Casimir inequalities for the spin-(1, 1, ½, 1, 1) Heisenberg chain of bow ties

Each cell n ∈ ℤ has spins aₙ, bₙ, cₙ, dₙ and fₙ of lengths 1, 1, ½, 1 and 1 (ħ = 1), and

H = Σₙ [2 (aₙ·cₙ + bₙ·cₙ + cₙ·dₙ + cₙ·fₙ) + aₙ·bₙ + dₙ·fₙ + dₙ·aₙ₊₁ + fₙ·bₙ₊₁].

Bound the ground-state energy per cell, e, in exact rationals by adding angular momenta.

Bounds and percentage ranges are rounded outwards (lower ends down, upper ends up), but a fraction's decimal after ≈ is rounded to the nearest. The gap and percentages come from the printed bounds.

Averaged over n, let x = ⟨aₙ·cₙ + bₙ·cₙ + cₙ·dₙ + cₙ·fₙ⟩/4, y = ⟨aₙ·bₙ + dₙ·fₙ⟩/2 and z = ⟨dₙ·aₙ₊₁ + fₙ·bₙ₊₁⟩/2, so that e = 8x + 2y + 2z. A block here is two groups of spins, with one coupling inside each and one between them. The pairs in a group of total length A add up to [A(A + 1) − Σs(s + 1)]/2, and groups of lengths A ≥ B have a scalar product in [−B(A + 1), AB]. A block's lowest level, averaged over its images under the lattice's symmetries, is a linear inequality on the means, and a linear program combines these.

Single bonds give x ≥ −1, y ≥ −2 and z ≥ −2, so e ≥ −8 − 4 − 4 = −16.

Blocks of three spins:
- (a₁ + b₁ + c₁)² ≥ 3/4 (spin ½ or more) puts its three pairs' sum at or above (3/4 − 2×2 − 3/4)/2, so 2x + y ≥ −2 (the last optimum had −4).
- With a₁ + b₁ of length 0, 1 or 2, 4 c₁·(a₁ + b₁) + a₁·b₁ is at least 0 − 2 = −2, −4 − 1 = −5 or −6 + 1 = −5, so 8x + y ≥ −5 (was −10).
- d₁·(c₁ + a₂) ≥ −1×(3/2 + 1), so x + z ≥ −5/2 (was −3).
Then e = (5/3)(2x + y) + (1/3)(8x + y) + 2(x + z) ≥ −10/3 − 5/3 − 5 = −10. An optimal point is x = −1/2, y = −1, z = −2. Such blocks of four, five or six gain nothing in x, y and z alone.

Bring in the uncoupled p = ⟨cₙ·aₙ₊₁ + cₙ·bₙ₊₁ + dₙ·cₙ₊₁ + fₙ·cₙ₊₁⟩/4, which must cancel in the end:
- With c₁ + d₁ of length ½ or 3/2, (c₁ + d₁)·(f₁ + a₂) + 2 c₁·d₁ is at least −3/2 − 2 = −7/2 or −9/2 + 1 = −7/2, so 3x + y + z + p ≥ −7/2.
- (c₁ + d₁ + a₂)² ≥ 3/4 (spin ½ or more) puts its three pairs' sum at or above (3/4 − 3/4 − 2×2)/2, so x + z + p ≥ −2.
- With a₂ + b₂ of length 0, 1 or 2, −4 c₁·(a₂ + b₂) + a₂·b₂ is at least 0 − 2 = −2, −2 − 1 = −3 or −4 + 1 = −3, so y − 8p ≥ −3.
Then e = (5/12)(8x + y) + (4/3)(3x + y + z + p) + (2/3)(x + z + p) + (1/4)(y − 8p) ≥ −25/12 − 14/3 − 4/3 − 3/4 = −53/6 ≈ −8.8333. An optimal point is x = −7/12, y = −1/3, z = −7/4, p = 1/3.

Bring in the uncoupled q = ⟨dₙ·bₙ₊₁ + fₙ·aₙ₊₁⟩/2, which must cancel in the end:
- With c₁ + d₁ and f₁ + a₂ of lengths (½, 0), (½, 1), (½, 2), (3/2, 0), (3/2, 1) or (3/2, 2), 4 (c₁ + d₁)·(f₁ + a₂) + 8 c₁·d₁ + f₁·a₂ is at least −10, −13, −13, 2, −7 or −13, so 12x + 4y + 4z + 4p + q ≥ −13.
- With c₁ + d₁ + a₂ of length ½, 3/2 or 5/2, −3 b₂·(c₁ + d₁ + a₂) + 2 (c₁·d₁ + c₁·a₂ + d₁·a₂) is at least −3/2 − 4 = −11/2, −9/2 − 1 = −11/2 or −15/2 + 4 = −7/2, so 2x − 3y + 2z − p − 3q ≥ −11/2.
- With c₁ + f₁ of length ½ or 3/2, −3 a₂·(c₁ + f₁) + 2 c₁·f₁ is at least −3/2 − 2 = −7/2 or −9/2 + 1 = −7/2, so 2x − 3p − 3q ≥ −7/2.
Then e = (113/398)(8x + y) + (90/199)(12x + 4y + 4z + 4p + q) + (19/199)(2x − 3y + 2z − p − 3q) + (11/199)(2x − 3p − 3q) + (77/398)(y − 8p) ≥ −565/398 − 1170/199 − 209/398 − 77/398 − 231/398 = −1711/199 ≈ −8.5980. An optimal point is x = −475/796, y = −45/199, z = −671/398, p = 69/199, q = 84/199.

All two-group blocks of up to six among seven consecutive spins (ordered a₁, b₁, c₁, d₁, f₁, a₂, …), with 12 unknowns, give e ≥ −8.3056 from 8 inequalities, a separate certificate that is not printed. The uncoupled p and q were picked with hindsight, by trying subsets of the means in this program's certificate.

From above, take products of blocks in which two groups at full length are coupled to their least total spin. The projection theorem gives the moments, and a bond between blocks has their product. Periods of 1 and 2 cells were searched.
- Single spins, repeated every cell: point a₁, c₁, f₁ up and b₁, d₁ down. Then x = (−2×1/2 + 2×1/2)/4 = 0, y = −1 and z = −1, so e ≤ −4.
- Pairs, repeated every two cells: couple b₁ with c₁ to total spin ½, pointing up, so that ⟨b₁·c₁⟩ = −1, ⟨bᶻ₁⟩ = 2/3 and ⟨cᶻ₁⟩ = −1/6; likewise f₂ with c₂, pointing down; couple d₂ with a₃ to a singlet, so that ⟨d₂·a₃⟩ = −2; point d₁, b₂ up and f₁, a₂ down. Then x = (−2×1 + 2×1/6 − 2×1/6 + 2×0)/8 = −1/4, y = (2×0 − 2×1)/4 = −1/2 and z = (−2×1 − 2 − 4/9)/4 = −10/9, so e ≤ −47/9 ≈ −5.2222.
- Up to five spins, repeated every two cells: couple c₁ + a₂ (spin 3/2) with d₁ + c₂ (spin 3/2) to a singlet, so that, for example, ⟨c₁·c₂⟩ = −5/12, ⟨d₁·a₂⟩ = −5/3 and ⟨c₁·d₁⟩ = −5/6; couple f₁ with b₂ to a singlet, so that ⟨f₁·b₂⟩ = −2; couple d₂ + b₃ (spin 2) with f₂ + a₃ (spin 2) to a singlet, so that, for example, ⟨d₂·f₂⟩ = −3/2. Then x = (6×0 − 2×5/6)/8 = −5/24, y = (−2×3/2 + 2×0)/4 = −3/4 and z = (−5/3 − 2×3/2 − 2)/4 = −5/3, so e ≤ −13/2 = −6.5.

Numerically, locally translation-invariant density matrices on 8 spins certify e ≥ −7.624 (1 s for the best cluster tried), and a matrix-product state of bond dimension 32 certifies e ≤ −7.441 (2 s). The gap between the rational bounds −8.3056 (from all two-group blocks) and −13/2 is 1.81, about 24% of |e| ≈ 7.441. By the numerical bounds, the rational lower bound's own error is 37 to 48% of that gap.

The matrix-product state has x = −0.343, y = −0.756, z = −1.593, p = 0.216 and q = 0.521 (uncertified). Its excess over −1711/199 is the sum of each inequality's slack times its multiplier:

inequality | slack | multiplier | product
8x + y ≥ −5 | 1.500 | 113/398 | 0.426
12x + 4y + 4z + 4p + q ≥ −13 | 0.873 | 90/199 | 0.395
2x − 3y + 2z − p − 3q ≥ −11/2 | 2.117 | 19/199 | 0.202
2x − 3p − 3q ≥ −7/2 | 0.603 | 11/199 | 0.033
y − 8p ≥ −3 | 0.516 | 77/398 | 0.100

These products, from the rounded means, add up to 1.156.

With coupling J on the y and z bonds, e = 8x + 2Jy + 2Jz. Keep to coupled pairs. Other blocks then matter too:
- c₁·(a₁ + b₁ + d₁ + f₁) ≥ −½×(4 + 1), so x ≥ −5/8.
- d₁·(f₁ + a₂) ≥ −1×(2 + 1), so y + z ≥ −3.

J | optimal x, y, z | e ≥
0 to 4/9 | −5/8, 0, −15/8 | −5 − (15/4)J
4/9 to 8 | −1/2, −1, −2 | −4 − 6J